Error bounds on the C1–C2 spin correlation in triplet CH₂CHCHC(CH₂)CH₂

C₆H₈ is the planar all-trans zigzag CH₂–CH–CH–C(CH₂)–CH₂, numbered 1 to 5 in that order, with C6 on C4. Its chain bonds lie in the yz plane at ±30° to +y, with the even atoms towards +z, and all its angles are 120°. It has C1–C2 = 1.37, C2–C3 = 1.42, C3–C4 = 1.46, C4–C5 = 1.41, C4–C6 = 1.42 and C–H = 1.09 Å. Ĥ is the Coulomb Hamiltonian of 6 π electrons (38 more are frozen) in 6 orbitals: π₁² π₂² π₃¹ π₄¹ of Hartree–Fock (ROHF) in cc-pVDZ, and the 2 virtual π combinations closest to the STO-3G space. Its rounded integrals define a finite-basis problem, not the continuum one. Energies are in mEh, with totals counted from E(ROHF) = −231.766 Eh. The spin-averaged Fock levels are π₁ −459 (32% on C4), π₂ −372 (34% on C1), π₃ −104 (62% on C6), π₄ −99 (56% on C3), π₅ 288 and π₆ 409 (34% on C4). Percentages are uncertified weights of orbitals on atoms and, below, of vectors in excitations i → a of the ROHF determinant (only the largest are listed).

ψ is the lowest of 189 ³A′ states (in Cs), and A is the C1–C2 spin correlation, the scalar product of the π spins on the two atoms. Operators are projected on these states. Atomic orbitals are the valence STO-3G functions, projected on the active orbitals and Löwdin-orthogonalized. Enclose ⟨A⟩ in ψ from the means E, a and standard deviations σ, Δ of Ĥ, A in trial states φ: Ritz vectors in the Hartree–Fock determinant's Krylov spaces. A sharp floor under the second level may be used. Bounds are rounded outwards. Widths are taken from the printed bounds; other table entries, intermediate steps and diagnostics use unrounded values.

As an exception, ratios quoted in the text come from the printed numbers. Bounds on sin θ are rounded up, and the worst-case cos θ down.

On the ³A′ states, verified factorizations give A₋ = −0.75 ≤ A ≤ A₊ = 0.25. The determinant's Δ² = 0.372² is 20% π₂² → π₅², 15% π₁ π₂ → π₅² and 14% π₂² → π₅ π₆, and its σ² = 200² is 22% π₁ → π₆, 16% π₁ π₂ → π₅ π₆ and 14% π₂² → π₅². The second ³A′ level (50% π₂ → π₄), rounded down, is β = 80. A verified Cholesky factorization of Ĥ − β plus a rank-one term proves that only ψ lies below it (this step needs the whole matrix, and is not timed below).

Write ψ = φ cos θ + χ sin θ, with χ ⊥ φ. Any admixture of levels above β adds to the spread of φ's energy, so (Temple, Eckart) tan θ ≤ σ/(β − E), which for Krylov 2 is 81.70/(80 + 57.3): at worst, sin θ = 0.5114 and cos θ = 0.8593. If B ⪰ 0 has mean b in φ, Cauchy–Schwarz gives ⟨B⟩ ≥ ⟨ψ|B|φ⟩²/b ≥ (b cos θ − Δ sin θ)²/b for a positive bracket (Weinhold). Here a = −0.417 and Δ = 0.3812. For B = A + 0.75 the bracket is 0.333×0.8593 − 0.3812×0.5114 = 0.091, so ⟨A⟩ ≥ −0.75 + 0.091²/0.333 ≈ −0.73. For B = 0.25 − A the bracket is 0.667×0.8593 − 0.3812×0.5114 = 0.378, so ⟨A⟩ ≤ 0.25 − 0.378²/0.667 ≈ 0.04.

The same steps for each trial state, with the milliseconds taken to find it, give:
φ | dimension | ms | E | σ | a | Δ | sin θ ≤ | lower | upper
ROHF | 1 | <0.1 | 0.0 | 200 | −0.301 | 0.372 | 0.929 | A₋ | A₊
Krylov 2 | 2 | 0.2 | −57.3 | 81.7 | −0.417 | 0.381 | 0.512 | −0.73 | 0.04
Krylov 4 | 4 | 0.4 | −65.4 | 17.6 | −0.422 | 0.385 | 0.121 | −0.52 | −0.32
Krylov 6 | 6 | 0.5 | −66.1 | 9.49 | −0.403 | 0.392 | 0.0649 | −0.46 | −0.35
Krylov 8 | 8 | 0.6 | −66.2 | 2.45 | −0.395 | 0.395 | 0.0168 | −0.409 | −0.382
Krylov 12 | 12 | 0.8 | −66.2 | 0.284 | −0.3946 | 0.395 | 0.00195 | −0.3961 | −0.3930
Krylov 16 | 16 | 1 | −66.2 | 0.0209 | −0.39457 | 0.395 | 0.000143 | −0.39469 | −0.39445

The ROHF value, −0.300623, is first excluded by Krylov 4, and Krylov 16 proves that correlation in this space lowers ⟨A⟩ by 0.09382 to 0.09407. ⟨A⟩ is negative, as Krylov 4 is the first to prove. Since separable states of two orbitals cannot go below −1/4, these two are entangled. The width at Krylov 16 is 0.26% of 0.0940, the distance from ROHF's −0.3006 to the uncertified true −0.3946.

Diagonalization (uncertified) gives E₀ = −66.23 and ⟨A⟩ = −0.394567, and locates the slack. For some of the trial states, the table compares the bound on sin θ that an exact E₀ would allow with the true value, and then shows what the error χ is made of and how much it changes ⟨A⟩:
φ | E − E₀ | Eckart's √((E − E₀)/(β − E₀)) | true sin θ | χ | unsigned cosine of χ and (A − a)φ | linear term, sin 2θ ⟨χ, Aφ⟩ | ⟨A⟩ − a
Krylov 2 | 8.9 | 0.25 | 0.14 | 75% singles | 0.13 | 0.014 | 0.022
Krylov 4 | 0.85 | 0.077 | 0.068 | 87% singles | 0.48 | 0.025 | 0.027
Krylov 6 | 0.17 | 0.034 | 0.026 | 90% singles | 0.40 | 0.0080 | 0.0083
Krylov 8 | 0.010 | 0.0083 | 0.0056 | 73% singles | 0.18 | 0.00079 | 0.00079
Krylov 12 | 0.00012 | 0.00093 | 0.00060 | 84% singles | 0.027 | −1.3×10⁻⁵ | −1.3×10⁻⁵

At Krylov 4, the bound on sin θ is 1.8 times the truth: it allows for an error only 146 above E₀, while the root-mean-square excitation is 258.

With Krylov 16's sin θ ≤ 0.000143, the same quantity at some other places is bounded too:
place | range | ROHF | a | Δ | lower | upper
C2–C3 | [−0.75, 0.25] | −0.0717 | −0.17742 | 0.398 | −0.17754 | −0.17730
C3–C4 | [−0.75, 0.25] | −0.0869 | −0.15304 | 0.385 | −0.15316 | −0.15293
C4–C5 | [−0.75, 0.25] | −0.1509 | −0.26034 | 0.414 | −0.26047 | −0.26022
C4–C6 | [−0.75, 0.25] | −0.1267 | −0.24054 | 0.414 | −0.24067 | −0.24042
C1–C3 | [−0.75, 0.25] | 0.0369 | 0.10646 | 0.194 | 0.10640 | 0.10652
C1–C4 | [−0.75, 0.25] | −0.01 | −0.04369 | 0.324 | −0.04379 | −0.04360
C1–C5 | [−0.75, 0.25] | 0.0289 | 0.07453 | 0.257 | 0.07446 | 0.07461

This proves the order C1–C2 < C4–C5 < C4–C6 < C2–C3 < C3–C4 < C1–C4 < C1–C5 < C1–C3, whereas ROHF puts C2–C3 above C3–C4.

Varying C3–C4, with new orbitals, Krylov 16 gives:
C3–C4 | β − E | σ | sin θ ≤ | range | a | Δ | lower | upper
1.30 Å | 147 | 0.0211 | 0.000144 | [−0.75, 0.25] | −0.42596 | 0.384 | −0.42607 | −0.42584
1.46 Å | 146 | 0.0209 | 0.000143 | [−0.75, 0.25] | −0.39457 | 0.395 | −0.39469 | −0.39445
1.60 Å | 149 | 0.0210 | 0.000142 | [−0.75, 0.25] | −0.37710 | 0.400 | −0.37722 | −0.37698
1.80 Å | 147 | 0.0161 | 0.000110 | [−0.75, 0.25] | −0.36518 | 0.404 | −0.36527 | −0.36508

So ⟨A⟩ rises at each step from 1.30 Å to 1.80 Å.